Frustrating spins 1/2 on a polyhedron of 8 triangles and 6 quadrilaterals

All 12 sites have spin s = 1/2. H = Σ J Sᵢ·Sⱼ over 24 bonds:
J = 2 on 2–3, 3–4, 3–5, 3–6
J = 1 on 1–7, 1–8, 4–8, 4–10, 6–7, 6–12, 7–9, 8–9, 9–10, 9–12, 10–11, 11–12
J = x on 1–2, 2–4, 2–6, 4–5, 5–6, 5–11, 7–8, 10–12
As x rises from 0, bound the first point x* at which the ground state's total spin changes.

Bounds are rounded outwards (lower ones down, upper ones up), and the intercepts and slopes of the states' lines are rounded up. Percentages come from the printed bounds.

Write H = A + xB. For x ≤ 0, Lieb–Mattis applies to the sublattices {1,2,4,5,6,9,11} and {3,7,8,10,12}, of spins 7×1/2 = 7/2 and 5×1/2 = 5/2, so S = 1. Let E be the lowest energy with S = 1, and F that of the other 6 sectors. Certified diagonalization (<0.1 s) gives, at x = 0:
S | multiplets | energy ≥ | slope ⟨B⟩ ≤
0 | 132 | −6.847 | −0.002
1 | 297 | −7.507 | 1.626
2 | 275 | −6.610 | 1.626
3 | 154 | −5.104 | 1.751
4 | 54 | −3.110 | 1.905
The 2 sectors left out have energy ≥ −0.150.

Split B into solvable pieces, with S(…) summing spins:
  S₂·S(1,4,6) ≥ −(1/2)×(3/2 + 1) = −1.25; likewise S₅·S(4,6,11)
  S₇·S₈ ≥ −(1/2)×(1/2 + 1) = −0.75; likewise S₁₀·S₁₂
So B ≥ −2×1.25 − 2×0.75 = −4. By Weyl, F ≥ −6.847 − 4x while E's state at x = 0 gives E ≤ −7.506 + 1.626x, so x* ≥ 0.659/5.626 ≥ 0.117.

E and F are concave, so they lie above their chords and below their states' lines ⟨A⟩ + x⟨B⟩. The spin holds while one of E's lines is under F's chords, and has changed once one of F's lines is under E's chords. A coarse scan first finds the spin changed at x = 0.5, so start there.
x = 0.5: E ≥ −6.838 with line −7.258 + 0.842x, and F ≥ −7.004 (S = 0) with line −6.721 − 0.564x.
  −7.258 + 0.842x minus F's chord is −0.411 at 0 and 0.167 at 0.5, so x* ≥ 0.5×0.411/0.578 ≥ 0.355.
  −6.721 − 0.564x minus E's chord is 0.786 at 0 and −0.165 at 0.5, so x* ≤ 0.5×0.786/0.951 ≤ 0.414.
x = 0.4: E ≥ −6.937 with line −7.381 + 1.113x, and F ≥ −6.952 (S = 0) with line −6.759 − 0.478x.
  −7.381 + 1.113x minus F's chord is −0.534 at 0 and 0.0162 at 0.4, so x* ≥ 0.4×0.534/0.5502 ≥ 0.3882.
  −6.759 − 0.478x minus E's chord is 0.748 at 0 and −0.0132 at 0.4, so x* ≤ 0.4×0.748/0.7612 ≤ 0.3931.
x = 0.39: E ≥ −6.9475 with line −7.3904 + 1.1358x, and F ≥ −6.9463 (S = 0) with line −6.7631 − 0.4695x.
  [0, 0.39] is safe: at worst, at 0.39, −6.9474 < −6.9463.
  −7.3904 + 1.1358x minus F's chord is −0.001138 at 0.39 and 0.01592 at 0.4, so x* ≥ 0.39 + 0.01×0.001138/0.017058 ≥ 0.3906.
  −6.7631 − 0.4695x minus E's chord is 0.001295 at 0.39 and −0.0139 at 0.4, so x* ≤ 0.39 + 0.01×0.001295/0.015195 ≤ 0.3909.

So 0.3906 ≤ x* ≤ 0.3909. The width is 0.077% of the lower end, and Weyl's bound reached 30% of that end. To first order in x, S = 0 would cross at (−6.847 + 7.507)/(1.626 + 0.002) ≈ 0.405. Classical spins start to cant near 0.293. Further diagonalization finds a ground state with S = 0 at x = 0.392, 0.5, 1, 1.5, 2, 3, 5 and 10.